Ground-state positivity for eight Pauli strings on two qubits

Each site has a spin ½ with Pauli matrices X, Y, Z, and a string is a product of these. Without a trial state, bound ⟨O⟩ from below in every ground state, for
  H = X₁ − Z₁ − Z₂ + X₁X₂ − Z₁X₂ + X₁Z₂ + Z₁Z₂ + Y₁Z₂
    O = Z₂

Lower bounds are rounded down. Percentages come from the rounded numbers as printed.

No operator A can lower a ground state's energy E₀, so ⟨A†[H, A]⟩ = ⟨A†(H − E₀)A⟩ ≥ 0. Write Re for the Hermitian part. Squares have nonnegative means in any state. A commutator with H has mean 0 in any eigenstate. Take
  A₁ = 8X₂ − 7iX₁Y₂ − 4iY₁Y₂
    [H, A₁] = 14X₁X₂ − 16iY₂ + (8 + 16i)Z₁Y₂ + (−14 + 16i)Y₁Y₂ + (8 + 16i)X₁Y₂ + 8Y₁X₂ + 14Z₂ − 22X₂
    Re(A₁†[H, A₁]) = −352 + 192X₁ + 258Z₂ − 128Z₁Z₂ + 130Z₁ − 216Y₁Z₂ − 282X₁Z₂ + 184Y₁ − 98X₁X₂ − 56Y₁X₂
  A₂ = 8Z₁Y₂ + 7iY₁Y₂ − 4iX₁Y₂
    [H, A₂] = (−8 − 16i)Y₁Y₂ − 14Z₁Y₂ − 14X₁Y₂ + 16iZ₁X₂ − 14Y₁X₂ + 8X₁X₂ + (8 − 16i)Z₂ + (6 − 16i)X₂
    Re(A₂†[H, A₂]) = −224 − 226X₁ + 130Z₁ − 56Y₁ + 258Z₂ + 248X₁Z₂ + 86Y₁Z₂ − 32X₁X₂ + 128Z₁X₂ + 56Y₁X₂ − 128Z₁Z₂
  A₃ = 2 − 2Z₂ + 2Z₁Z₂ + Y₁Z₂ − 2Z₁ − Y₁
    A₃² = 18 − 18Z₂ + 16Z₁Z₂ + 8Y₁Z₂ − 16Z₁ − 8Y₁
  i[H, X₁Y₂]/2 = Y₁Y₂ − X₁X₂ − Z₂ + X₂, whose mean is 0
  i[H, Z₁Y₂]/2 = Y₁Y₂ − Z₁X₂ + Z₂ + X₂, whose mean is 0
Let W = Re(A₁†[H, A₁]) + Re(A₂†[H, A₂]) + 16A₃² − 128(i[H, X₁Y₂]/2) + 128(i[H, Z₁Y₂]/2), and compare it with O term by term:
operator | coefficient in W | in 484·O
Z₂ | 258 + 258 + 16·(−18) − 128·(−1) + 128 = 484 | 484
X₁ | 192 − 226 = −34 | 0
Z₁Z₂ | −128 − 128 + 16·16 = 0 | 0
Z₁ | 130 + 130 + 16·(−16) = 4 | 0
Y₁Z₂ | −216 + 86 + 16·8 = −2 | 0
X₁Z₂ | −282 + 248 = −34 | 0
Y₁ | 184 − 56 + 16·(−8) = 0 | 0
X₁X₂ | −98 − 32 − 128·(−1) = −2 | 0
Y₁X₂ | −56 + 56 = 0 | 0
Z₁X₂ | 128 + 128·(−1) = 0 | 0
Y₁Y₂ | −128 + 128 = 0 | 0
X₂ | −128 + 128 = 0 | 0
1 | −352 − 224 + 16·18 = −288 | 0
So 484·O = W + 288 + 34X₁ − 4Z₁ + 2Y₁Z₂ + 34X₁Z₂ + 2X₁X₂. As ⟨W⟩ ≥ 0 and no string's mean exceeds 1 in size, ⟨O⟩ ≥ (288 − 34 − 4 − 2 − 34 − 2)/484 = 53/121 ≥ 0.4380.

Numerically (uncertified) the mean is 0.577, of which the bound proves 76%.